A two-dimensional donor with Rashba coupling, in a Zeeman field

In effective atomic units, H = ½p² + 3(σ_xp_y − σ_yp_x) − σ_z − 1/r, with Pauli matrices σ. Enclose E, the lowest level with J_z = L_z + σ_z/2 = 3/2, in the 2D continuum.

Bounds, including intermediate ones, are rounded outwards (lower ones down, upper ones up), and each ε up to which W ≥ 0 is proved is rounded down. Gaps and percentages come from the printed numbers.

Without the attraction, H₀ has the lowest band ½p² − √((3p_y)² + (3p_x)² + 1²). At its minimum the spin makes an angle with the field whose cosine is 1/9, and the energy is E₀ = −3²/2 − 1²/18 = −41/9.

Absorbing the coupling into a matrix gauge field costs at most (9 + 9)/2, so the diamagnetic inequality gives E ≥ −2 − 9 − 1 = −12. Giving 0.09p² to the attraction puts its lowest level in this sector, n = 3/2, at −(2/9)/0.18. Then the band of H₀ − 0.09p² starts at −3²/1.64 − 0.82·1²/18 ≥ −5.534. Together, E ≥ −6.769. From above, the trial function r e^(−λr) with n, m, spin = 3/2, 1, ↑ has ⟨H⟩ = 0.5λ² − (2/3)λ − 1, and λ = 0.67 gives E ≤ −1.222.

To prove E ≥ ε, show that H − ε has no negative eigenvalue. For a share t of the kinetic energy, write H − ε = [t(p² + λ²)/2 − 1/r] + W. The bracket is diagonal in the Sturmians, which are Coulomb functions with the common exponent λ and ⟨1/r⟩ = 1. Its entries are tλn − 1, with n = radial nodes + |m| + ½, so only the first few are negative. If W ≥ 0, then W ≥ WP(PWP)⁻¹PW for any projector P (Aronszajn), and with P on a few Sturmians that leaves a finite matrix. For one function φ, with w = ⟨s, Wφ⟩ on each Sturmian s, the determinant changes sign, so that one negative eigenvalue is lifted, if ⟨φ, Wφ⟩ + Σw²/(tλn − 1) < 0. Sturmians left out of a table have w = 0.

Take t = 0.153, λ = 3.5 and ε = −6.3. Then the band of H₀ − 0.0765p² starts at −3²/1.694 − 0.847·1²/18 ≥ −5.35993. That is at least ε + tλ²/2 = −5.362875, so W ≥ 0. For the single Sturmian φ with n, m, spin = 3/2, 1, ↑,
  Wφ = [4.44675/r + 0.175 + 3(σ_xp_y − σ_yp_x) − σ_z]φ.
The table has each operator's element between s and φ at λ = 1. By scaling, w is their sum with the weights 0.175/3.5 = 0.05, 3 and −1/3.5 ≈ −0.28571, plus 4.44675 for s = φ.
s (n, m, spin) | overlap | σ_xp_y − σ_yp_x | σ_z | w | tλn − 1 | w²/(tλn − 1)
3/2, 1, ↑ | 3/2 | 0 | 3/2 | 4.093 | −0.19675 | −85.15
5/2, 1, ↑ | −√3/2 | 0 | −√3/2 | 0.2041 | 0.33875 | 0.1230
5/2, 2, ↓ | 0 | √3 | 0 | 5.196 | 0.33875 | 79.70
The last column and ⟨φ, Wφ⟩ = 4.093 add up to −1.2 < 0. That lifts the bracket's only negative entry, so E ≥ −6.3.

Now P takes all Sturmians with n ≤ N. The upper bound is Rayleigh–Ritz's in the same shells, with its own λ, and both are checked in interval arithmetic.
N | functions | λ | t | lower | upper | gap/binding | seconds, given λ
3/2 | 1 | 3.5 | 0.153 | −6.30 | −1.2 | 3.9 | 0.01
5/2 | 3 | 3.5 | 0.135 | −6.09 | −5.29 | 0.62 | 0.01
7/2 | 5 | 3.5 | 0.126 | −5.98 | −5.59 | 0.30 | 0.01
11/2 | 9 | 3.5 | 0.118 | −5.876 | −5.808 | 0.053 | 0.01
15/2 | 13 | 3.5 | 0.116 | −5.8541 | −5.8425 | 0.0090 | 0.01
21/2 | 19 | 3.5 | 0.115 | −5.84964 | −5.84890 | 5.7e-4 | 0.01
29/2 | 27 | 3.5 | 0.1159 | −5.8493344 | −5.8493181 | 1.3e-5 | 0.01
41/2 | 39 | 3.5 | 0.11 | −5.849327970 | −5.849327908 | 4.8e-8 | 0.01
The binding energy obeys 1.293772352 ≤ E₀ − E ≤ 1.293772415, and relative gaps use its lower end. The earlier lower bounds fall short of the best upper one by 475% (diamagnetic inequality), 71% (shared kinetic energy) and 35% (one-function projection).

Perturbation theory from −2/9 adds −1 at first order, and −18 (|m| = 2) at second order. Its total, −19.2, is below the best lower bound by 1030% of the binding energy.

At N = 29/2 and λ = 3.5, a small t leaves more Sturmians with tλn < 1, and a large t makes W ≥ 0 fail sooner:
t | 1/(tλ) | W ≥ 0 is proved up to ε = | lower
0.01 | 28.6 | −4.662 | none found
0.03 | 9.52 | −4.877 | −5.84956
0.06 | 4.76 | −5.207 | −5.849376
0.1159 | 2.47 | −5.849 | −5.8493344
0.23 | 1.24 | −7.296 | −7.30

The best Ritz function's moments (uncertified), with the first trial's in brackets, are ⟨1/r⟩ ≈ 1.64 (0.447), ⟨r⟩ ≈ 0.766 (2.99), ⟨σ_xp_y − σ_yp_x⟩ ≈ −3.26 (0) and ⟨σ_z⟩ ≈ 0.140 (1.00). The weights of abs(m) = 1 and 2 are 0.5699 and 0.4301.

Varying the Zeeman field:
Zeeman field | E₀ | binding at least | at most
0 | −4.5 | 1.2623 | 1.2624
0.5 | −325/72 | 1.2787 | 1.2788
1 | −41/9 | 1.2937 | 1.2938
2 | −85/18 | 1.3191 | 1.3192
4 | −97/18 | 1.3442 | 1.3443

The sector's lowest level of H + gσ_z is concave in g, and its slope is the mean ⟨σ_z⟩. So the chords between lower bounds at ±g and E ≤ −5.849327908 enclose that mean.
g | lower at g | lower at −g | mean ≥ | ≤
0.3 | −5.812146442 | −5.895972679 | 0.123 | 0.156
0.03 | −5.845183449 | −5.853567129 | 0.1381 | 0.1414
0.003 | −5.848909259 | −5.849747628 | 0.13954 | 0.13991